Onsager's bound for 55 line charges in an anisotropic harmonic trap

55 classical line charges (or point vortices) move in a plane: 40 of kind A (charge q = 1) and 15 of kind B (charge q = 6). A pair at distance r has the energy −qq′ ln r, and the trap gives each particle q(x² + 9y²)/2. Enclose the lowest energy E₀.

Bounds are rounded outwards (lower ones down, upper ones up). Gaps come from the printed bounds.

Onsager's idea is to smear each charge over a disc of radius a. By Newton's theorem that can only lower the repulsions, and it adds the self-energy q²(1/8 − ½ ln a). The result is a charged fluid, whose energy is convex in its density, so it can't lie below the fluid's equilibrium.

The fluid. A uniform ellipse with charge Q = 130 and semi-axes X, Y has the inner field 2Q(x/X, y/Y)/(X + Y). To cancel the trap it needs X(X + Y) = 260 and Y(X + Y) = 260/9. So (X + Y)² = 2600/9, X = 15.2971 and Y = 1.6997. Its energy is Q²[3/8 − ½ ln((X + Y)/2)] = 16900[3/8 − ¼ ln(650/9)] = −11744.434.

Smearing also raises a particle's trap energy by (5/4)qa². The two costs are least at a² = (1/5)q, when the disc has the fluid's density, and then total q²(3/8 − ½ ln a). The table uses the unrounded a.
kind | a | cost each | cost in all
A | 0.4472 | 0.77736 | 31.094
B | 1.0954 | 11.85911 | 177.887
Subtracting 208.981 gives E₀ ≥ −11953.42.

The best of 300 numerical descents gives −11953.42 ≤ E₀ ≤ −11950.84. Smearing adds 29.00 to each of its second moments Σqx², which the table compares with the fluid's.
axis | fluid's edge | farthest particle | fluid's moment | crystal's | smeared crystal's
x | 15.30 | 14.72 | 7605 | 7568 | 7597
y | 1.70 | 1.39 | 93.89 | 65.76 | 94.76

Overlapping discs account for 6.7% of the gap (uncertified, from unrounded values): 24 AA pairs within 0.89, the closest at 0.69 (1.3%); 45 AB pairs within 1.54, the closest at 1.34 (2.9%) and 11 BB pairs within 2.19, the closest at 1.94 (2.5%). The rest is the smeared crystal's energy above the fluid's. Relative to Σq² = 580, the gap is 0.44%. Other shapes, each at its best size, do no better:
smearing | lower bound | gap
hollow rings | −11981.5 | 5.3%
Gaussian clouds | −11964.7 | 2.4%
discs of one radius, 0.945 | −11978.5 | 4.8%